N-representability conditions along a potential curve: starting from one C–C σ bond and one C–O σ bond of the anion [C-]1=CN2OC12

We compare three geometries.
A. The anion C₃H₂NO⁻ (SMILES [C-]1=CN2OC12, with its heavy atoms numbered from the left). Bond lengths in Å: O–C5 1.39; C1–C5 1.59.
B. The anion C₃H₂NO⁻, with its O–C5 bond stretched from 1.39 to 1.60 Å. Bond lengths in Å: C1–C5 1.56.
C. The anion C₃H₂NO⁻, with its O–C5 bond stretched from 1.39 to 1.80 Å. Bond lengths in Å: C1–C5 1.49.

We keep 4 electrons in 4 localized RHF/6-31G orbitals, and freeze the other 32. Filled in the mean field: 1 = σ(C1–C5), 2 = σ(O–C5). Empty: 3 = σ*(O–C5), 4 = σ*(C1–C5).

H = Σ h_pq E_pq + ½ Σ (pq|rs)(E_pq E_rs − δ_qr E_ps), where E_pq = a_p†a_q + b_p†b_q, and a and b annihilate up and down electrons. Our bounds are for this finite model, defined by these rounded integrals, with h_pq = h_qp, (pq|rs) = (qp|rs) = (rs|pq) and all others zero. Repulsion integrals under 8 were replaced by their mean field. All energies are in millihartree. H leaves out the nuclear repulsion and the frozen electrons' energy, which change with the geometry, so only the gaps can be compared between geometries. Each integral is given at A/B/C.
h11 = −1899/−1864/−1865, h22 = −2213/−1750/−1493, h33 = −1291/−1292/−1256, h44 = −998/−918/−833, h12 = −109/−77/−40, h13 = 64/55/47, h14 = 204/166/133, h23 = 80/89/67, h24 = 19/17/13, h34 = −50/−61/−59
(11|11) = 666/675/699, (11|22) = 383/345/304, (11|33) = 436/437/449, (11|44) = 599/606/625, (22|22) = 766/644/597, (22|33) = 664/565/472, (22|44) = 360/321/286, (33|33) = 646/591/540, (33|44) = 406/402/416, (44|44) = 605/614/628
(12|12) = 14/14/11, (13|13) = 28/31/32, (14|14) = 150/149/148, (23|23) = 179/165/138, (24|24) = 11/9/0, (34|34) = 22/22/24
(11|12) = 9/0/0, (11|14) = −35/−35/−30, (11|23) = −93/−102/−99, (11|24) = −20/−19/−15, (22|12) = 18/19/12, (22|13) = −38/−31/−23, (22|14) = −89/−69/−51, (22|23) = 88/95/115, (22|24) = 9/9/8, (22|34) = 20/20/15, (33|12) = 14/16/11, (33|13) = −23/−20/−15, (33|14) = −110/−104/−97, (33|23) = 17/−8/−32, (44|14) = 21/25/25, (44|23) = −79/−86/−86, (44|24) = −18/−19/−15
(12|13) = −18/−19/−17, (12|14) = −11/−11/−8, (12|23) = −11/−8/0, (12|24) = −9/−8/0, (12|34) = 14/14/13, (13|24) = 12/12/11, (13|34) = −22/−24/−26, (14|23) = 39/39/33, (23|24) = 12/12/9, (23|34) = 10/9/0, (24|34) = −12/−11/−10

We want one set of conditions that bounds the energy E of the lowest singlet well at all three geometries. Which are needed where? The variational 2-RDM (two-electron reduced density matrix) lower bound, or bootstrap, is a semidefinite program. Its unknowns are the one- and two-body moments (expectation values), and it minimizes ⟨H⟩ under conditions that the true state meets. The moments that it finds, the minimizer, need not be those of any state. They can be taken real, and averaged over spin rotations. We start with the sum rules ⟨N⟩ = 4, ⟨E_pq N⟩ = 4⟨E_pq⟩ and ⟨S²⟩ = 0, and with ⟨O†O⟩ ≥ 0 for every O that removes two electrons (the P condition), adds two (Q) or moves one (G). At each step we try further conditions, going on to larger ones, up to a limit, if none gains much. We shortlist them by their results, and from that list keep the cheapest that lowers the largest gap at least three quarters as much as the best.

For orbital 1, say, α1 = a1†a1, β1 = b1†b1, α1′ = 1 − α1, n1 = E11, m1 = 2 − n1, S1 is its spin, and z1, s1 and d1 project on zero, single and double occupation. Numbers are computed in floating point unless they are called proved. Proved bounds are rounded outwards. Unproved energies and gains can be off by 1 in their last digit, as we round them so that they add up. Working uses the printed numbers, an expectation value given without working uses the unrounded moments, and a 0 may be a small number rounded.

The upper bounds come from trial states. Their main configurations are given as the number of electrons in each orbital, with their weights rounded down.
At A, the lowest singlet eigenvector is at −5320.851, with 2200 98.1%, 2020 0.85%, 0202 0.79%, 1111 0.09%.
At B, the lowest singlet eigenvector is at −4595.781, with 2200 97.1%, 2020 1.8%, 0202 0.69%, 1111 0.14%, 2110 0.07%, 0220 0.02%.
At C, the lowest singlet eigenvector is at −4261.649, with 2200 96.4%, 2020 2.3%, 0202 0.54%, 2110 0.41%, 1111 0.13%, 0220 0.03%.

Step 1. P, Q and G leave gaps of 1.084, 1.467 and 1.713.

We look at A. We show a few of the moments, rounded, in units of 10⁻⁴. We mostly pick ones that differ a lot from the trial state's, or that a test below depends on.
moment | meaning | trial state | minimizer
d3 | σ*(O–C5) doubly occupied | 88 | 94
m1m2 | holes in σ(C1–C5) times holes in σ(O–C5) | 14 | 47
m1n3 | holes in σ(C1–C5) times electrons in σ*(O–C5) | 20 | 54
n3n4 | electrons in σ*(O–C5) times electrons in σ*(C1–C5) | 14 | 48
E32² | a pair from σ(O–C5) to σ*(O–C5) | −1850 | −1887
E21E43 | electrons from σ(C1–C5) to σ(O–C5) and from σ*(O–C5) to σ*(C1–C5) | −98 | −142
E31E42 | electrons from σ(C1–C5) to σ*(O–C5) and from σ(O–C5) to σ*(C1–C5) | −20 | −205
Against the trial state, the minimizer changes the terms of H that move no electrons by +1.19. Among the others, it saves most on moving two electrons from σ(C1–C5) and σ(O–C5) to σ*(O–C5) and σ*(C1–C5) (−0.72), then a pair from σ(O–C5) to σ*(O–C5) (−0.67), then a pair from σ(C1–C5) to σ*(C1–C5) (−0.59).
With K = n3 + n4 electrons excited, ⟨K(K − 1)⟩/⟨K⟩ would be 1 for double excitations alone. It is 1.01 in the trial state and 1.21 in the minimizer, whose excitations come in larger bunches.

To find the numbered tests, we scan thousands of simple inequalities at the minimizer, and pick a few that it breaks, favouring short ones with a large estimated gain.

Erdahl's T2 condition is ⟨O†O + OO†⟩ ≥ 0 for any sum O of products of a creator followed by two annihilators. The three-body terms cancel.
(1) This tests the amplitude for moving two electrons from σ(C1–C5) and σ*(O–C5) to σ(O–C5) and σ*(C1–C5) with the T2 operators u = b3†a2a3, v = b3†a1a4 and w = b4†a1a3, writing (u,v) for ⟨u†v + vu†⟩.
(u,u) = ⟨α2α3β3′ + α2′α3′β3⟩ = ⟨α3 − α2′α3 + α2′β3 − α3β3⟩ = 98 − 96 + 93 − 94 = 1
(v,v) = ⟨α1β3′α4 + α1′β3α4′⟩ = ⟨α4 + α1′β3 − α1′α4 − β3α4⟩ = 90 + 15 − 90 − 13 = 2
(w,w) = ⟨α1α3β4′ + α1′α3′β4⟩ = ⟨α3 − α1′α3 + α1′β4 − α3β4⟩ = 98 − 12 + 86 − 13 = 159
(u,v) = ⟨a1†a4†a3a2⟩ = 0
(u,w) = ⟨−a2†b4†b3a1⟩ = 30
(v,w) = ⟨−a4†b4†b3a3⟩ = −15
For O = 6u − 2v − w, (O,O) = 36(1) + 4(2) + 159 − 24(0) − 12(30) + 4(−15) = −217, which is impossible. The trial state gives 26.6.

We look at B. The unit is now 10⁻⁵.
moment | meaning | trial state | minimizer
z1 | σ(C1–C5) empty | 736 | 830
m1m2 | holes in σ(C1–C5) times holes in σ(O–C5) | 227 | 786
n3n4 | electrons in σ*(O–C5) times electrons in σ*(C1–C5) | 248 | 816
S1·S3 | spin correlation of σ(C1–C5) and σ*(O–C5) | 34 | 55
E41² | a pair from σ(C1–C5) to σ*(C1–C5) | −16758 | −17447
Against the trial state, the minimizer changes the terms of H that move no electrons by +1.79. Among the others, it saves most on moving a pair from σ(C1–C5) to σ*(C1–C5) (−1.03), then two electrons from σ(C1–C5) and σ(O–C5) to σ*(O–C5) and σ*(C1–C5) (−0.98), then a pair from σ(O–C5) to σ*(O–C5) (−0.81).
⟨K(K − 1)⟩/⟨K⟩ is 1.22, against 1.01 in the trial state.

(2) The spin of σ*(O–C5) can couple to σ(C1–C5) only while that holds one electron, and S1·S3 is −¾ in a singlet and ¼ in a triplet. So S1·S3 ≤ ¼ s1.
⟨¼ s1 − S1·S3⟩ = ¼(87) − 55 ≈ −33, which is impossible. The trial state gives 5.8.

We look at C.
moment | meaning | trial state | minimizer
z1 | σ(C1–C5) empty | 601 | 701
m1m2 | holes in σ(C1–C5) times holes in σ(O–C5) | 227 | 839
n3n4 | electrons in σ*(O–C5) times electrons in σ*(C1–C5) | 254 | 875
E41² | a pair from σ(C1–C5) to σ*(C1–C5) | −15014 | −15985
E21E43 | electrons from σ(C1–C5) to σ(O–C5) and from σ*(O–C5) to σ*(C1–C5) | −1511 | −2218
Against the trial state, the minimizer changes the terms of H that move no electrons by +2.22. Among the others, it saves most on moving a pair from σ(C1–C5) to σ*(C1–C5) (−1.44), then a pair from σ(O–C5) to σ*(O–C5) (−0.86), then two electrons from σ(C1–C5) and σ(O–C5) to σ*(O–C5) and σ*(C1–C5) (−0.77).
⟨K(K − 1)⟩/⟨K⟩ is 1.16, against 0.96 in the trial state.

(3) This tests the amplitude for moving two electrons from σ(C1–C5) and σ*(O–C5) to σ(O–C5) and σ*(C1–C5) with the T2 operators u = b1†a1a4 and v = b2†a1a3.
(u,u) = ⟨α1β1′α4 + α1′β1α4′⟩ = ⟨α1′ − α1′β1′ − α1′α4 + β1′α4⟩ = 734 − 701 − 727 + 694 = 0
(v,v) = ⟨α1β2′α3 + α1′β2α3′⟩ = ⟨α1′ − α1′β2′ − α1′α3 + β2′α3⟩ = 734 − 222 − 203 + 2529 = 2838
(u,v) = ⟨−a4†b2†b1a3⟩ = 512
For O = 8u − v, (O,O) = 64(0) + 2838 − 16(512) = −5354, which is impossible. The trial state gives 377.

(4) W = S1·S4 − S1·S3 vanishes unless σ(C1–C5) has an unpaired electron. If only orbital 4 has one too, W ≥ −¾, and if only 3 has, W ≥ −¼. If both have, W is 0 in the quartet and ±½√3 in the doublets. So, rounding down, W ≥ −⅞ s1.
⟨⅞ s1 + S1·S4 − S1·S3⟩ = ⅞(66) + (−51) − 39 ≈ −32, which is impossible. The trial state gives 40. Mixing in 32/72 ≈ 44% of the trial state would repair it, so alone it can close at most that much of the gap.

T1 is like T2, but for products of three annihilators. Braces limit O to some orbitals. Doublet or quartet limits O to that spin. We can ask that a few orbitals have a positive reduced density matrix, with only the electron numbers and spins that the other orbitals can complete. Its higher moments are new unknowns, shared with any other condition on those orbitals.
A condition's cost is its number of Lagrange multipliers: one for an equation or inequality, and r(r + 1)/2 for each spin block with r rows, which makes 424 for P, Q and G. Its gain is the rise in the bound when we add it and solve again.
To search for good orbitals for a type of condition, we estimate the gains of many choices at one geometry, solve with up to three of the most promising, and list the best at that geometry. Other candidates may just take the orbitals of a numbered test. In all we solve with 13 conditions, and list 10.
condition | cost | gain at A | gain at B | gain at C | largest gap
(3) alone | 1 | 0.295 | 0.473 | 0.569 | 1.144
(4) alone | 1 | 0.039 | 0.065 | 0.049 | 1.664
T1 on {1,4} | 3 | 0.008 | 0.003 | 0.003 | 1.710
(3) with any coefficients | 3 | 0.297 | 0.489 | 0.618 | 1.095
T1 on {2,3} | 3 | 0.000 | 0.000 | 0.003 | 1.710
quartet T2 on {1,4} | 3 | 0.000 | 0.001 | 0.002 | 1.711
(1) with any coefficients | 6 | 0.610 | 0.469 | 0.385 | 1.328
(2) for every choice of orbitals | 12 | 0.035 | 0.079 | 0.051 | 1.662
density matrix of {1,3} | 15 | 0.048 | 0.086 | 0.051 | 1.662
(4) for every choice of orbitals | 24 | 0.039 | 0.070 | 0.049 | 1.664
We keep (3) alone, and the gaps become 0.789, 0.994 and 1.144.

Step 2. The largest gap is at C. The unit is now 10⁻⁴.
moment | meaning | trial state | minimizer
m1m2 | holes in σ(C1–C5) times holes in σ(O–C5) | 23 | 79
m2n3 | holes in σ(O–C5) times electrons in σ*(O–C5) | 1010 | 1045
n3n4 | electrons in σ*(O–C5) times electrons in σ*(C1–C5) | 25 | 81
E21E43 | electrons from σ(C1–C5) to σ(O–C5) and from σ*(O–C5) to σ*(C1–C5) | −151 | −224
E31E42 | electrons from σ(C1–C5) to σ*(O–C5) and from σ(O–C5) to σ*(C1–C5) | −109 | −380
⟨K(K − 1)⟩/⟨K⟩ is 1.12, against 0.96 in the trial state.

(5) This tests the amplitude for moving two electrons from σ(C1–C5) and σ*(O–C5) to σ(O–C5) and σ*(C1–C5) with the T2 operators u = b1†a1a4, v = b1†a2a3 and w = b2†a1a3.
(u,u) = ⟨α1β1′α4 + α1′β1α4′⟩ = ⟨α1′ − α1′β1′ − α1′α4 + β1′α4⟩ = 76 − 66 − 69 + 68 = 9
(v,v) = ⟨β1′α2α3 + β1α2′α3′⟩ = ⟨α2′ − β1′α2′ + β1′α3 − α2′α3⟩ = 274 − 23 + 22 − 273 = 0
(w,w) = ⟨α1β2′α3 + α1′β2α3′⟩ = ⟨α1′ − α1′β2′ − α1′α3 + β2′α3⟩ = 76 − 23 − 23 + 250 = 280
(u,v) = ⟨a1†a4†a3a2⟩ = −1
(u,w) = ⟨−a4†b2†b1a3⟩ = 51
(v,w) = ⟨−a2†b2†b1a1⟩ = −30
For O = 4u − 4v − w, (O,O) = 16(9) + 16(0) + 280 − 32(−1) − 8(51) + 8(−30) = −192, which is impossible. The trial state gives 32.

(6) X = n3 − m2, the electrons in σ(O–C5) and σ*(O–C5) less 2, takes integer values, so X² ≥ X.
⟨X⟩ = ⟨n3 − m2⟩ = 559 − 548 = 11
⟨X²⟩ = ⟨m2 + n3 + 2 z2 + 2 d3 − 2 m2n3⟩ = 548 + 559 + 2(246) + 2(247) − 2(1045) = 3
⟨½X(X − 1)⟩ = ½(3) − ½(11) = −4, which is impossible. The trial state gives 6.1.

We solve with 10 conditions, and list 6.
condition | cost | gain at A | gain at B | gain at C | largest gap
quartet T2 on {1,4} | 3 | 0.001 | 0.000 | 0.000 | 1.144
quartet T2 on {3,4} | 3 | 0.001 | 0.001 | 0.001 | 1.143
T1 on {2,3} | 3 | 0.000 | 0.000 | 0.007 | 1.137
(6) for every choice of orbitals | 6 | 0.000 | 0.001 | 0.033 | 1.111
density matrix of {2,3} | 15 | 0.000 | 0.001 | 0.033 | 1.111
(5) for every choice of orbitals | 24 | 0.308 | 0.418 | 0.334 | 0.810
We keep (5) for every choice of orbitals, and the gaps become 0.481, 0.576 and 0.810.

Step 3. The largest gap is at C.
moment | meaning | trial state | minimizer
m1m2 | holes in σ(C1–C5) times holes in σ(O–C5) | 23 | 84
m2n3 | holes in σ(O–C5) times electrons in σ*(O–C5) | 1010 | 1048
n3n4 | electrons in σ*(O–C5) times electrons in σ*(C1–C5) | 25 | 85
E41² | a pair from σ(C1–C5) to σ*(C1–C5) | −1501 | −1524
E31E42 | electrons from σ(C1–C5) to σ*(O–C5) and from σ(O–C5) to σ*(C1–C5) | −109 | −311
⟨K(K − 1)⟩/⟨K⟩ is 1.13, against 0.96 in the trial state.

(7) This tests the amplitude for moving two electrons from σ(C1–C5) to σ(O–C5) and σ*(O–C5) with the T2 operators u = b1†a2a3, v = b2†a1a2 and w = b1†a2a4.
(u,u) = ⟨β1′α2α3 + β1α2′α3′⟩ = ⟨α2′ − β1′α2′ + β1′α3 − α2′α3⟩ = 276 − 24 + 21 − 273 = 0
(v,v) = ⟨α1α2β2′ + α1′α2′β2⟩ = ⟨β2′ + α1′α2′ − α1′β2′ − α2′β2′⟩ = 276 + 18 − 24 − 250 = 20
(w,w) = ⟨β1′α2α4 + β1α2′α4′⟩ = ⟨α2′ − β1′α2′ + β1′α4 − α2′α4⟩ = 276 − 24 + 65 − 21 = 296
(u,v) = ⟨a3†b2†b1a1⟩ = −8
(u,w) = ⟨a4†a3β1′ − a4†a3α2′⟩ = 0 − 23 = −23
(v,w) = ⟨a4†b2†b1a1⟩ = −2
For O = 12u + 4v + w, (O,O) = 144(0) + 16(20) + 296 + 96(−8) + 24(−23) + 8(−2) = −720, which is impossible. The trial state gives 116.

Three sets in braces give the orbitals for each of O's three factors.
We solve with 22 conditions, and list 9.
condition | cost | gain at A | gain at B | gain at C | largest gap
T1 on {1,2} | 3 | 0.000 | 0.000 | 0.000 | 0.810
quartet T2 on {1,2} | 3 | 0.000 | 0.000 | 0.000 | 0.810
(7) with any coefficients | 6 | 0.005 | 0.015 | 0.121 | 0.689
T1 on {1}{4}{1,3} | 7 | 0.001 | 0.000 | 0.016 | 0.794
T2 on {3,4}†{1}{4} | 13 | 0.000 | 0.000 | 0.009 | 0.801
T2 on {2}†{4}{1,2,4} | 18 | 0.005 | 0.005 | 0.000 | 0.810
T1 on {1,3,4} | 37 | 0.176 | 0.203 | 0.387 | 0.423
T2 on {3,4}†{4}{1,2} | 46 | 0.039 | 0.035 | 0.079 | 0.731
T1 on {2}{1,2,4}{2,3,4} | 61 | 0.179 | 0.172 | 0.324 | 0.486
We keep T1 on {1,3,4}, and the gaps become 0.305, 0.373 and 0.423.

Step 4. The largest gap is at C.
moment | meaning | trial state | minimizer
d3 | σ*(O–C5) doubly occupied | 240 | 247
z2 | σ(O–C5) empty | 240 | 247
m1m2 | holes in σ(C1–C5) times holes in σ(O–C5) | 23 | 127
m1n3 | holes in σ(C1–C5) times electrons in σ*(O–C5) | 36 | 146
E32² | a pair from σ(O–C5) to σ*(O–C5) | −3029 | −3057
⟨K(K − 1)⟩/⟨K⟩ is 1.27, against 0.96 in the trial state.

(8) This tests the amplitude for moving two electrons from σ(C1–C5) and σ*(O–C5) to σ(O–C5) and σ*(C1–C5) with the T2 operators u = b2†a2a3, v = b3†a2a3 and w = b1†a2a4.
(u,u) = ⟨α2β2′α3 + α2′β2α3′⟩ = ⟨α2′ − α2′β2′ − α2′α3 + β2′α3⟩ = 273 − 247 − 271 + 246 = 1
(v,v) = ⟨α2α3β3′ + α2′α3′β3⟩ = ⟨α3 − α2′α3 + α2′β3 − α3β3⟩ = 278 − 271 + 246 − 247 = 6
(w,w) = ⟨β1′α2α4 + β1α2′α4′⟩ = ⟨α2′ − β1′α2′ + β1′α4 − α2′α4⟩ = 273 − 34 + 60 − 31 = 268
(u,v) = ⟨b3†b2α2′ − b3†b2α3⟩ = 74 − 71 = 3
(u,w) = ⟨−a4†b2†b1a3⟩ = 32
(v,w) = ⟨−a4†b3†b1a3⟩ = −8
For O = 9u − 4v − w, (O,O) = 81(1) + 16(6) + 268 − 72(3) − 18(32) + 8(−8) = −411, which is impossible. The trial state gives 64.

T2′ extends T2 by letting each of its two squares add its own single annihilators, on any of the same orbitals, to O.
We solve with 28 conditions, and list 10. From a long list like this one we also drop some at random, but never the best of all at that geometry.
condition | cost | gain at A | gain at B | gain at C | largest gap
T1 on {1,2} | 3 | 0.000 | 0.000 | 0.000 | 0.423
(8) with any coefficients | 6 | 0.002 | 0.011 | 0.047 | 0.376
T1 on {1}{4}{2,3,4} | 18 | 0.004 | 0.008 | 0.022 | 0.401
(8) for every choice of orbitals | 24 | 0.001 | 0.005 | 0.045 | 0.378
T1 on {1,2,3} | 37 | 0.019 | 0.028 | 0.020 | 0.403
T2 on {3,4}†{4}{1,2} | 46 | 0.022 | 0.014 | 0.053 | 0.370
T2 on {2,3}†{2}{1,4} | 46 | 0.040 | 0.017 | 0.081 | 0.356
T2′ on {2,4} | 81 | 0.000 | 0.001 | 0.000 | 0.423
all of T1 | 220 | 0.279 | 0.330 | 0.397 | 0.043
T2 on {1,2,4}†{1,4}{2,3} | 378 | 0.213 | 0.263 | 0.333 | 0.110
We keep all of T1, and the gaps become 0.026, 0.043 and 0.026.

The non-parallelity error, the largest gap less the smallest, has gone from 0.629 to 0.017. For comparison, P, Q and G would leave 0.000, 0.000 and 0.000 with all of T2′ at a cost of 2928.

For the conditions that we kept, the Lagrange multipliers write H as a constant plus terms with nonnegative expectation values (a sum-of-squares certificate, too long to print). Rounding them and the trial states, checking in exact arithmetic and rounding the result outwards proves −5320.877 ≤ E(A) ≤ −5320.850, −4595.825 ≤ E(B) ≤ −4595.781 and −4261.676 ≤ E(C) ≤ −4261.649.
Evaluating the certificate in the trial state shows where the remaining gap at B is, rounded so as to add up: 0.003 in P, 0.020 in Q, 0.016 in G and 0.004 in all of T1. The other conditions have under 0.001 each.